Zero-point energy of ClF₂⁻ with the exact kinetic energy

In ClF₂⁻, let ρ₁ and ρ₂ be the vectors from the central Cl to the two F atoms, in units of 1.887 Å, and θ the angle between them. Put uᵢ = 1/|ρᵢ|, zᵢ = 1 − uᵢ and d = cos θ + 1. With the commonest isotopes and the centre of mass removed, in cm⁻¹,

H = −0.2492(∇₁² + ∇₂²) − (0.3679∇₁ + 0.3679∇₂)² + V₁ + V₂ + 0.2492(u₁² + u₂²)(71800d + 200d²) + W,
Vᵢ = 141000zᵢ² − 138000zᵢ³ + 2000000zᵢ⁶,
W = 89000z₁z₂.

The potential was fitted to B3LYP/def2-TZVPPD gradients near equilibrium, except for the sixth powers, which were added to keep each Vᵢ above most of its quadratic term. The rounded numbers define H. Bound the lowest of its levels E₀ ≤ E₁ ≤ … with zero angular momentum and no exchange symmetry imposed. All claims are about this model, not about experiment.

Bounds, including any figure marked "at least", are rounded outwards (lower ones down, upper ones up), and the coefficients of inequalities in the safe direction. Gaps and percentages come from the printed bounds.

Three steps lead to a solvable operator below H. The term with the sum of gradients is the central Cl atom's kinetic energy, which is nonnegative and is dropped. By Sturm's theorem Vᵢ ≥ 114000zᵢ². And completing squares, 89000z₁z₂ ≥ −44500(z₁² + z₂²).

At zero angular momentum ψ depends only on the lengths ρᵢ and on c = cos θ, and on ρ₁ρ₂ψ each −∇ᵢ² acts as −∂²/∂ρᵢ² + uᵢ²L², with L² = −∂_c(1 − c²)∂_c. What is left therefore separates, since both bonds see the same angular operator L² + 71800d + 200d². Its lowest levels λ are at least 378.44 and 1135.35, as found in Legendre polynomials with the potential among high degrees replaced by its minimum.

Each bond is then a Kratzer problem k(−∂²/∂ρ² + λu²) + Dz², with levels D(1 − g/n²) for g = D/k and n = v + ½ + √(g + λ + ¼), v = 0, 1, …. For Cl–F, k = 0.2492 and D = 114000 − 44500 = 69500, so g ≈ 278892 and the lowest has n − √g ≈ 0.858417 and an energy of at least 225.39. Adding the two bonds' energies at the same λ, for quanta (v₁, v₂, angular), gives E₀ ≥ 450.78 from (0, 0, 0), E₁ ≥ 711.96 from (0, 1, 0), E₂ ≥ 711.96 from (1, 0, 0) and E₃ ≥ 824.92 from (0, 0, 1) (300 ms).

That bound on E₀ is 259 under the best upper bound below, or 36% of E₀. In the best trial state below (uncertified), the central atom's kinetic energy accounts for 129 of it, the lowered stretching curves for 46 and the cross terms for 53; the other 31 is gained by relaxing the state.

Temple's inequality needs a bound on E₁ above E₀ ≈ 709.6, and 711.96 leaves a margin of only 2.3. Call the separable operator H₀. The levels of H₀ + t(H − H₀) rise with t, so a lower bound at one t holds at all larger t, and for H. If at some t a level's Ritz value is under the known bound on the next, Lehmann's method bounds that level and all lower ones from below. Starting from the separable state (0, 2, 0), with 520 functions (25 s):

t | known | Ritz value of the level beneath, at this t | new bounds
0.26 | E₄ ≥ 971.67 | 950.1 | E₃ ≥ 950
0.48 | E₃ ≥ 950 | 934.3 | E₂ ≥ 934.3, E₁ ≥ 934.1

Now take ρ₁^607.3 exp(−606ρ₁) ρ₂^607.3 exp(−606ρ₂) (1 − cos θ)^262 times a polynomial in ρ₁, ρ₂ and cos θ. All integrals are rational multiples of its norm (3.2 s). The Ritz energy ε is an upper bound, and with E₁ ≥ 934.1 and the variance σ², Temple's lower bound is ε − σ²/(934.1 − ε), provided that the denominator is positive.

degree | functions | ε | σ² | Temple's bound | gap/E₀
0 | 1 | 737 | 24110 | 614 | 17%
2 | 10 | 712 | 2613 | 699 | 1.8%
4 | 35 | 709.70 | 206.2 | 708.78 | 0.13%
6 | 84 | 709.619 | 14.27 | 709.555 | 0.0090%
8 | 165 | 709.6145 | 0.9133 | 709.6103 | 0.00059%
10 | 286 | 709.61419 | 0.05346 | 709.61395 | 3.4×10⁻⁵%

So 709.61395 ≤ E₀ ≤ 709.61419 for ClF₂⁻. The harmonic frequencies of this H are 447.98, 430.01, 272.80 and 272.80, and half their sum, 711.795, is too high by at least 2.1. The best state has ⟨zᵢ⟩ = 0.00289 and ⟨d⟩ = 0.0038, uncertified.

Gaps and ratios use the printed bounds unless stated. Intermediate decimals and uncertified values are each rounded from full precision, but the half sum and the gain from relaxing use the printed ones. The final lower bound is the row of degree 10.